The anatomy of a DQG certificate for GeP, (9e, 8o)

The bond length is set to 2.04 Å. H is the Coulomb Hamiltonian of 9 electrons in the 8 natural orbitals of a ²A₁ CASSCF/cc-pVDZ solution, with 19 inner orbitals (10 a₁, 1 a₂, 4 b₁, 4 b₂) kept full. This finite model is defined by its integrals in double precision, and its lower bounds say nothing about the continuum.

Orbitals (C2v labels; main atomic weights):
1 (a₁): σ; P 3s 57%, Ge 4s 25%
2 (a₁): nonbonding σ; Ge 4s 49%, P 3s 23%
3 (b₁), 4 (b₂): π; P 3p 61%, Ge 4p 38%
5 (a₁): σ; Ge 4p 42%, P 3p 40%
6 (b₁), 7 (b₂): π*; Ge 4p 61%, P 3p 38%
8 (a₁): σ*; Ge 4p 40%, P 3p 31%

The determinant Φ with occupations |22221000⟩ and unpaired spins up lies at −2415.9977 hartree. E is H's lowest doublet eigenvalue, in millihartree (mEh) from there, and −E will be called the correlation energy. Which spin and symmetry blocks of the D, Q and G conditions carry the lower bound, and which squares hold its slack?

Energy bounds are rounded outwards (lower ones down, upper ones up). The gaps and percentages that follow come from the printed numbers, except the channels' shares in Φ and Ψ, which are rounded to add up to 100%.

⟨H⟩ is linear in the one- and two-electron density matrices (the moments), so its minimum under conditions that every state obeys is a lower bound, here certified in interval arithmetic. The minimizing moments are called the optimum. With annihilators a, occupations n = a†a and their total N, ⟨B†B⟩ ≥ 0 for any linear combination B of monomials aa (D), a†a† (Q) or a†a (G). For aaa (T1) or a†aa (T2), the three-electron terms cancel in ⟨B†B + BB†⟩ ≥ 0. T2′ is ⟨B†B + CC†⟩ ≥ 0, where C is of type a†aa and B adds single annihilators to it. The moments are averaged over the doublet (Φ's and Ψ's below, too), and obey the sum rules ⟨S²⟩ = 3/4 and ⟨X(N − 9)⟩ = 0 for X = 1 or a†a. So the 9 electrons form 12 singlet and 24 triplet pairs, and the 7 holes 15/2 and 27/2. The singlet operators are P(p,q) = (a_p↑a_q↓ + a_q↑a_p↓)/√2, P(p,p) = a_p↑a_p↓ and C(p,q) = (a†_p↑a_q↑ + a†_p↓a_q↓)/√2, and the triplets are represented by R(p,q) = a_p↑a_q↑ and M(p,q) = a†_p↑a_q↓. Each condition thus splits into a singlet and a triplet channel, which are matrices with a row for each operator.

Full CI (616 ²A₁ functions) gives a state Ψ with the leading weights |22221000⟩ 0.877, |22111110⟩ 0.021, |22021200⟩ 0.020, |22201020⟩ 0.020, |21122100⟩ 0.012, |21212010⟩ 0.012 and occupations 1.991, 1.944, 1.909, 1.909, 1.021, 0.099, 0.099, 0.029. Another doublet lies only about 15 mEh higher, so an optimum may resemble a mixture of states more than Ψ. Ψ proves E ≤ −100.17 and is numerically exact, so a lower bound's gap to that is its own slack. DQG gives E ≥ −138.6 in 0.2 s, a gap of 38.43 mEh, or 38% of the correlation energy.

The multipliers found write H − L = Σ w B†B, with L the bound and w ≥ 0 in mEh, up to the sum rules and the spin average. So in Φ the squares add up to −L = 138.6 mEh. These are the largest, with the leading terms of each normalized B (all such details are uncertified).
block | terms of B that annihilate Φ | its other terms | w | ⟨B†B⟩ in Φ | product
G singlet A₁ | 0.45 C(5,8) + 0.42 C(3,6) + 0.42 C(4,7) + … | −0.22 C(5,2) + 0.20 C(6,3) + 0.20 C(7,4) + 0.13 C(8,5) − 0.07 C(5,5) + … | 724 | 0.11 | 79.6
Q singlet A₁ | 0.56 P†(1,2) + 0.49 P†(1,1) + 0.43 P†(2,2) + … | 0.12 P†(5,8) + 0.08 P†(6,6) + 0.08 P†(7,7) + 0.07 P†(8,8) | 426 | 0.025 | 10.7
Q singlet A₁ | 0.55 P†(2,2) − 0.46 P†(1,2) + 0.41 P†(2,5) + … | −0.14 P†(5,8) + 0.10 P†(6,6) + 0.10 P†(7,7) + 0.06 P†(8,8) | 319 | 0.032 | 10.2
D singlet A₁ | 0.72 P(8,8) + 0.45 P(6,6) + 0.45 P(7,7) + … | 0.15 P(2,2) + 0.09 P(3,3) + 0.09 P(4,4) + 0.05 P(1,1) − 0.04 P(1,5) + … | 163 | 0.041 | 6.68
That is 77% of the sum.

In Ψ they add up to the gap, and the bound would be exact if every B annihilated Ψ. These are the largest there.
block | terms of B that annihilate Φ | its other terms | w | ⟨B†B⟩ in Ψ | product
G singlet A₁ | 0.45 C(5,8) + 0.42 C(3,6) + 0.42 C(4,7) + … | −0.22 C(5,2) + 0.20 C(6,3) + 0.20 C(7,4) + 0.13 C(8,5) − 0.07 C(5,5) + … | 724 | 0.0058 | 4.20
Q singlet A₁ | 0.55 P†(2,2) − 0.46 P†(1,2) + 0.41 P†(2,5) + … | −0.14 P†(5,8) + 0.10 P†(6,6) + 0.10 P†(7,7) + 0.06 P†(8,8) | 319 | 0.0086 | 2.74
G triplet A₁ | 0.66 M(1,8) + 0.56 M(1,2) − 0.30 M(2,5) + … | −0.09 M(6,3) − 0.09 M(7,4) − 0.03 M(8,1) − 0.02 M(5,2) − 0.02 M(8,5) + … | 385 | 0.0063 | 2.43
G triplet A₁ | 0.46 M(8,8) + 0.46 M(1,5) − 0.44 M(1,1) + … | 0.02 M(5,2) + 0.02 M(5,5) − 0.02 M(6,3) − 0.02 M(7,4) + … | 356 | 0.0055 | 1.96
That is 29% of the sum.

Each channel's share of those two sums, over all its squares before rounding, and the bound without it:
channel | rows | in Φ | in Ψ | E ≥ without it | factor on the gap
D singlet | 36 | 6% | 5% | −142.4 | ×1.10
D triplet | 28 | < 1% | 6% | −140.2 | ×1.04
Q singlet | 36 | 21% | 26% | −173.5 | ×1.91
Q triplet | 28 | 1% | 2% | −139.3 | ×1.02
G singlet | 64 | 63% | 36% | −719 | ×16.1
G triplet | 64 | 9% | 25% | −149.9 | ×1.29

Without the G singlet, the optimum violates G, for example on orbitals 3, 4 [π] and 6, 7 [π*]. Take B₁ = a†₇↑a₄↑, B₂ = a†₃↑a₆↑ and B₃ = a†₃↓a₆↓.
rounded mean of | Ψ | optimum
B₁†B₁ = n₄↑(1−n₇↑) = n₄↑ − n₄↑n₇↑ | 0.947 | 0.703
B₂†B₂ = (1−n₃↑)n₆↑ = n₆↑ − n₃↑n₆↑ | 0.041 | 0.218
B₃†B₃ = (1−n₃↓)n₆↓ = n₆↓ − n₃↓n₆↓ | 0.041 | 0.218
B₁†B₂ = a†₄↑a₇↑a†₃↑a₆↑ = a†₃↑a†₄↑a₇↑a₆↑ | −0.042 | −0.459
B₁†B₃ = a†₄↑a₇↑a†₃↓a₆↓ = a†₃↓a†₄↑a₇↑a₆↓ | −0.088 | −0.420
B₂†B₃ = a†₆↑a₃↑a†₃↓a₆↓ = −a†₃↓a†₆↑a₆↓a₃↑ | 0.013 | −0.009
For B = B₁ + B₂ + B₃, the last column gives ⟨B†B⟩ = 0.703 + 0.218 + 0.218 − 2×0.459 − 2×0.420 − 2×0.009 = −0.637, against 0.795 in Ψ.

Without the Q singlet, the optimum violates Q, for example on orbital 5 [σ]. For B = a†₅↑a†₅↓, B†B = (1−n₅↑)(1−n₅↓) = 1 − n₅↑ − n₅↓ + n₅↑n₅↓ has the mean 0.007 in Ψ, but −0.086 in that optimum.

Without the G triplet, the optimum violates G, for example on orbital 2 [nonbonding σ]. For B = a†₂↑a₂↓, B†B = (1−n₂↑)n₂↓ = n₂↓ − n₂↑n₂↓ has the mean 0.019 in Ψ, but −0.022 in that optimum.

Without the D singlet, the optimum violates D, for example on orbitals 2 [nonbonding σ], 5 [σ] and 8 [σ*]. Take B₁ = a₂↓a₂↑, B₂ = a₅↓a₅↑ and B₃ = a₈↓a₈↑.
rounded mean of | Ψ | optimum
B₁†B₁ = n₂↑n₂↓ | 0.953 | 0.959
B₂†B₂ = n₅↑n₅↓ | 0.028 | 0.417
B₃†B₃ = n₈↑n₈↓ | 0.003 | 0.013
B₁†B₂ = a†₂↑a†₂↓a₅↓a₅↑ | −0.001 | 0.021
B₁†B₃ = a†₂↑a†₂↓a₈↓a₈↑ | −0.037 | −0.088
B₂†B₃ = a†₅↑a†₅↓a₈↓a₈↑ | −0.002 | −0.080
For B = B₁ + B₂ + 7B₃, the last column gives ⟨B†B⟩ = 0.959 + 0.417 + 49×0.013 + 2×0.021 − 14×0.088 − 14×0.080 = −0.297, against 0.580 in Ψ.

Without the D triplet, the optimum violates D, for example on orbitals 4 [π] and 7 [π*]. For B = a₇↑a₄↑, B†B = n₄↑n₇↑ has the mean 0.008 in Ψ, but −0.005 in that optimum.

Dropping a single symmetry block of G gives these lower bounds, and factors on the gap.
symmetry | rows | singlet | triplet
A₁ | 24 | −708 (×15.8) | −149.6 (×1.29)
A₂ | 8 | −141.5 (×1.08) | −138.9 (×1.01)
B₁ | 16 | −144.4 (×1.15) | −139.4 (×1.02)
B₂ | 16 | −144.4 (×1.15) | −139.4 (×1.02)

Adding three-index channels to DQG, one at a time:
added | rows | E ≥ | gap closed | seconds
T1 doublet | 168 | −120.3 | 48% | 0.3
T1 quartet | 56 | −130.5 | 21% | 0.2
T2′ doublet | 520 | −102.36 | 94% | 1.8
T2′ quartet | 224 | −120.9 | 46% | 0.4
all four | 968 | −102.36 | 94% | 2.2